Weighted clusters for the spin-1/2 Heisenberg model in a field on the triangle-decorated square lattice, J = (1, 1), h = 2

Spins 1/2 sit on the infinite square lattice with an extra site joined to both ends of every bond. Its 2D cell has three sites (A, B1, B2), and A(1,0) is A shifted by (1,0) cells. Each cell's six bonds form two symmetry classes:
class 1, J₁ = 1: A–A(1,0), A–A(0,1) (original bonds, making a connected net)
class 2, J₂ = 1: A–B1, A–B1(0,1), A–B2, A–B2(1,0) (making a connected net)
H = Σ J Sᵢ·Sⱼ − h Σ Sᶻᵢ counts each bond once, with h = 2 and ħ = 1. Bound the ground-state energy per site, e.

Bounds are rounded outwards (lower ones down, upper ones up). Gaps and percentages come from the printed numbers.

Let c₁, c₂ be the means of ⟨S·S⟩ over each class and m(A), m(B) those of ⟨Sᶻ⟩ over each letter's sites. Then e = (2/3)c₁ + (4/3)c₂ − (2/3)m(A) − (4/3)m(B). Let each bond take the field 0.25 |J| from an A site and |J| from a B site. One bond splits by its total Sᶻ, with levels −0.75, 0.25, 0, 0.5 in class 1; −0.875, 0.375, −0.375, 0.875 in class 2. Term by term, e ≥ −(2/3) × 0.75 − (4/3) × 0.875 > −1.6667.

Any state bounds e from above. These repeat a unit along the given cell vectors, perhaps with commuting or disjoint gates on top, so that interval arithmetic can evaluate them on the infinite lattice.
optimized unit | repeated by | e ≤
six unentangled spins | (1,1) (1,−1) | −0.8333
six spins with 12 commuting gates exp(−iθSᶻSᶻ), one a bond, in local axes | (1,1) (1,−1) | −0.9124
one 16-site and two 1-site clusters | (2,0) (1,−3) | −0.8977
one 16-site and two 1-site clusters joined by three 4-site gates | (2,0) (1,−3) | −0.9166

For Anderson's cluster bound, spread one cell's total couplings, 2 for c₁, 4 for c₂, −2 for m(A) and −4 for m(B), over the matching terms in a cluster, to make an operator W. Averaged over its symmetry copies, ⟨W⟩ = 3e in the ground state, so e ≥ λ/3 for its lowest eigenvalue λ. The weights can be tuned, and other terms added with weights that cancel over equivalent places, since neither changes that average. These are six of 50 clusters tried with tuned weights, each the best trade-off of bound and simplicity in its size range, except III, picked as a weaker contrast:
I, a class-2 bond with three of its seven neighbours: A, B1, A(0,−1), A(1,0), A(−1,0)
II, a class-2 bond with five of its seven neighbours: A, B1, A(0,−1), B1(0,1), A(0,1), A(1,0), A(−1,0)
III, a class-1 square with four of its 20 neighbours: A, A(1,0), A(1,1), A(0,1), B1(0,1), B2(1,0), B1(1,1), B2(1,1)
IV, A with its eight neighbours: A, B1, B2, B1(0,1), B2(1,0), A(1,0), A(−1,0), A(0,1), A(0,−1)
V, A with its eight neighbours and two further sites: A, B2, A(−1,0), B2(1,0), A(1,0), B1, B1(0,1), A(0,1), A(0,−1), A(−1,1), A(−1,−1)
VI, a class-1 bond with twelve of its 13 neighbours: A, A(1,0), B2, B2(2,0), A(−1,0), A(2,0), A(0,1), A(0,−1), A(1,1), A(1,−1), B1, B1(1,0), B1(0,1), B1(1,1)

The table has certified lower bounds on e, with the number of free weights in brackets. The gap is from a row's best bound to the best trial state's energy, relative to that energy's magnitude, 0.9166.
cluster | sites | bonds by class | equal weights | tuned weights | added pair terms | added three-site terms | gap | seconds
I | 5 | 3+2 | −1.2416 | −0.9974 (4) | −0.9958 (8) | −0.9953 (10) | 8.6% | 0.1
II | 7 | 4+4 | −1.1243 | −0.9691 (4) | −0.9671 (10) | −0.9663 (18) | 5.4% | 0.6
III | 8 | 4+8 | −1.0169 | none free | none free | none free | 11% | 0.4
IV | 9 | 4+8 | −1.1083 | −0.9550 (2) | −0.9548 (4) | −0.9548 (5) | 4.2% | 1
V | 11 | 8+8 | −1.0767 | −0.9529 (15) | −0.9459 (63) | not run | 3.2% | 3
VI | 14 | 9+12 | −1.0173 | −0.9529 (9) | −0.9464 (37) | not run | 3.3% | 13
On V, tuned weights close 77% of the gap from −1.0767 and added pair terms 4.4%. The 7 sites of II beat the 8 of III by 0.0506.

Number the sites of IV from 1 to 9. Each row's terms share its weight evenly.
for | terms | equal weight | mean in a ground state of that W | tuned weight
c₁ | 1–6, 1–7, 1–8, 1–9 | 2 | −0.330 | 2
c₂ | 1–2, 1–3, 1–4, 1–5 | 2 | −0.291 | 2.44
c₂ | 2–9, 3–7, 4–8, 5–6 | 2 | 0.249 | 1.56
m(A) | 1 | −0.4 | −0.406 | −1.23
m(A) | 6, 7, 8, 9 | −1.6 | 0.484 | −0.77
m(B) | 2, 3, 4, 5 | −4 | 0.492 | −4
Equal weights let c₂ be −0.291 on 1–2 but 0.249 on the equivalent 2–9. Tuning gives these two terms the weights 0.61 and 0.39, and both means become −0.059 in a mixture of the tuned W's lowest states. For total Sᶻ = −3/2, −1/2, 1/2, 3/2, 5/2, W's lowest levels are −1.2704, −2.2803, −2.8654, −2.8150, −2.8249, and no other sector goes below the least of them. With these rounded weights, interval Cholesky factorization proves W ≥ −2.8654, so e ≥ −0.9552. The table's −0.9550 comes from a separate certificate, with the weights tuned to seven decimals.

The best lower bound is the table's entry for V with added pair terms, whose certificate isn't printed. So −0.9459 ≤ e ≤ −0.9166, which is 0.0833 to 0.1126 below the unentangled state's −0.8333. Diagonalizing 15 sites with periods (2,−1) (1,2) gives an uncertified −0.8408, which the upper bound rules out for the infinite lattice.
uncertified mean | optimum of cluster V | best trial state | difference × coefficient in e
c₁ | −0.3449 | −0.2866 | 0.0389
c₂ | −0.0544 | −0.0442 | 0.0136
m(A) | −0.0028 | 0.0328 | −0.0237
m(B) | 0.4839 | 0.4836 | 0.0004
The last column adds up to 0.0292, which differs from cluster V's gap of 0.0293 owing to rounding.

Retuning cluster V, without added terms, at other values of h gives these bounds, beside its uncertified means:
h | e ≥ | c₁ | c₂ | m(A) | m(B)
0.5 | −0.5186 | −0.16 | −0.22 | −0.18 | 0.43
1 | −0.6454 | −0.29 | −0.13 | −0.09 | 0.47
1.5 | −0.7940 | −0.33 | −0.08 | −0.02 | 0.47
2.5 | −1.1156 | −0.35 | −0.04 | 0.02 | 0.48
3 | −1.2833 | −0.35 | −0.02 | 0.05 | 0.49
4 | −1.6477 | −0.29 | 0.07 | 0.17 | 0.50
Used as a trial state at another h, the original ground state has energy e + (−(1/3)m(A) − (2/3)m(B))(h − 2), which can't be below that row's bound. Since e ≤ −0.9166, h = 4 gives (1/3)m(A) + (2/3)m(B) ≤ (−1.6477 + 0.9166)/(−2) ≤ 0.366 and h = 1 gives (1/3)m(A) + (2/3)m(B) ≥ (−0.6454 + 0.9166)/1 ≥ 0.271.